Positive kernels for the spin-½ chain with XX couplings (1/3)^(r − 1) and short-range Ising bonds

Each site n ∈ ℤ has a spin Sₙ of length ½ (ħ = 1), and

H = Σₙ Σᵣ J(r) (SˣₙSˣₙ₊ᵣ + SʸₙSʸₙ₊ᵣ) + Σₙ [SᶻₙSᶻₙ₊₁],

with J(r) = (1/3)^(r − 1) for every r ≥ 1. Bound the ground-state energy per site, e, with no cut-off on the range.

Bounds are rounded outwards (lower ones down, upper ones up), and each term of a lower bound, such as the self-energy, is rounded down. Gaps and percentages come from the printed numbers.

For a block of ℓ adjacent spins with total spin T, let Q(ℓ) = (Tˣ)² + (Tʸ)² ≥ 0. Summed over positions, it holds each pair at distance r < ℓ with weight 2(ℓ − r), and each [(Sˣₙ)² + (Sʸₙ)²] with weight ℓ. Since J = 1, 1/3, 1/9, 1/27, 1/81, 1/243, … is convex, the numbers a(ℓ) = [J(ℓ − 1) − 2J(ℓ) + J(ℓ + 1)]/2 are positive: a(4) = 2/81, a(5) = 2/243, a(6) = 2/729, a(7) = 2/2187, …. Per site, the sum of a(ℓ)Q(ℓ) over ℓ ≥ 4 is ½G(0) [(Sˣₙ)² + (Sʸₙ)²] + Σᵣ G(r) [SˣₙSˣₙ₊ᵣ + SʸₙSʸₙ₊ᵣ], where G equals J for r ≥ 3 and continues inwards along a straight line, G(2) = 5/27, G(1) = 7/27 and G(0) = 1/3. G is called a positive kernel because this operator is nonnegative. Odd blocks have half-integer spin and Q ≥ 1/2, so it is even at least (1/2)[a(5) + a(7) + …] ≥ 0.0046.

Taking that operator out of H leaves J − G = 20/27 at r = 1 and 4/27 at r = 2, the short-range terms, and the self-energy −(1/6) [(Sˣₙ)² + (Sʸₙ)²] = −1/12. Apart from that constant, this is the sum of the translates of

K = (10/27) (Sˣ₁Sˣ₂ + Sʸ₁Sʸ₂ + Sˣ₂Sˣ₃ + Sʸ₂Sʸ₃) + (4/27) (Sˣ₁Sˣ₃ + Sʸ₁Sʸ₃) + (1/2) (Sᶻ₁Sᶻ₂ + Sᶻ₂Sᶻ₃),

and so at least K's lowest level per site. The sectors of K begin at −0.39593 for total Sᶻ = ±½ (3 states) and 0.25 for ±3/2 (1). So e ≥ −0.396 − 0.0834 + 0.0046 = −0.4748.

A matrix-product state of bond dimension 24, with blocks of over 49 spins bounded piecewise by Cauchy–Schwarz, gives e ≤ −0.416. It has ⟨Q(4)⟩ = 0.56, ⟨Q(5)⟩ = 0.64, ⟨Q(6)⟩ = 0.64, ⟨Q(7)⟩ = 0.69 and ⟨Q(12)⟩ = 0.79. Its Σ a(ℓ)[⟨Q(ℓ)⟩ − min Q(ℓ)] over 4 ≤ ℓ ≤ 49 is 0.017, which is 29% of the gap from −0.416 down to −0.4748.

Using only blocks with ℓ ≥ 6 gives G(0), …, G(4) ≈ 0.0535, 0.0453, 0.0370, 0.0288, 0.02058, so J − G ≈ 0.9547, 0.2963, 0.0823, 0.0165. Sharing each remaining term unevenly among its copies on five spins gives

K = 0.15 (Sˣ₁Sˣ₂ + Sʸ₁Sʸ₂) + 0.32735 (Sˣ₂Sˣ₃ + Sʸ₂Sʸ₃) + 0.32735 (Sˣ₃Sˣ₄ + Sʸ₃Sʸ₄) + 0.15 (Sˣ₄Sˣ₅ + Sʸ₄Sʸ₅) + 0.05 (Sˣ₁Sˣ₃ + Sʸ₁Sʸ₃) + 0.1963 (Sˣ₂Sˣ₄ + Sʸ₂Sʸ₄) + 0.05 (Sˣ₃Sˣ₅ + Sʸ₃Sʸ₅) + 0.04115 (Sˣ₁Sˣ₄ + Sʸ₁Sʸ₄) + 0.04115 (Sˣ₂Sˣ₅ + Sʸ₂Sʸ₅) + 0.0165 (Sˣ₁Sˣ₅ + Sʸ₁Sʸ₅) + 0.2 Sᶻ₁Sᶻ₂ + 0.3 Sᶻ₂Sᶻ₃ + 0.3 Sᶻ₃Sᶻ₄ + 0.2 Sᶻ₄Sᶻ₅.

The sectors of K begin at −0.4274 for total Sᶻ = ±½, −0.221 for ±3/2 and 0.25 for ±5/2. So e ≥ −0.4274 − 0.0134 (self-energy) + 0.0005 (odd blocks) − 0.0001 (rounding of the couplings) = −0.4404.

Below, couplings that fit in a cluster are bounded by minimizing over density matrices with equal left and right marginals. The longer ones are each set to their least value, −0.5 J(r), or absorbed in a kernel that equals J at those distances. It is the straight line, or an optimized one that may hold any squares of weighted sums of 25 adjacent spins and reweight the odd blocks. A gap is the distance to −0.416 as a fraction of |e| ≈ 0.416.

spins | ΣJ beyond the cluster | bond by bond | gap | straight line | gap | optimized | gap | its time
3 | 0.17 | −0.536 | 29% | −0.4747 | 14% | −0.473 | 14% | 0.07 s
4 | 0.056 | −0.515 | 24% | −0.474 | 14% | −0.473 | 14% | 0.1 s
5 | 0.019 | −0.447 | 7.5% | −0.4401 | 5.8% | −0.440 | 5.8% | 0.1 s
6 | 0.0062 | −0.445 | 7.0% | −0.440 | 5.8% | −0.440 | 5.8% | 0.2 s
7 | 0.0021 | −0.430 | 3.4% | −0.430 | 3.4% | −0.429 | 3.1% | 0.3 s
8 | 0.00069 | −0.430 | 3.4% | −0.429 | 3.1% | −0.429 | 3.1% | 2 s

Altogether −0.429 ≤ e ≤ −0.416. The lower bound comes from the table's optimized entry for eight spins, by a separate certificate that is not printed. On eight spins the treatment of the far bonds hardly matters. The kernels there, and the uncertified means of SˣₙSˣₙ₊ᵣ + SʸₙSʸₙ₊ᵣ, are:

r | J | straight-line G | optimized G | mean with the optimized G | in the trial state
0 | – | 0.00290 | 0.00344 | – | –
1 | 1.0 | 0.00259 | 0.00298 | −0.283 | −0.274
2 | 0.33 | 0.00229 | 0.00271 | 0.095 | 0.086
3 | 0.11 | 0.00198 | 0.00230 | −0.090 | −0.067
4 | 0.037 | 0.00168 | 0.00195 | 0.067 | 0.042
5 | 0.012 | 0.00137 | 0.00159 | −0.090 | −0.036
6 | 0.0041 | 0.00107 | 0.00120 | 0.095 | 0.027
7 | 0.0014 | 0.00076 | 0.00088 | −0.283 | −0.024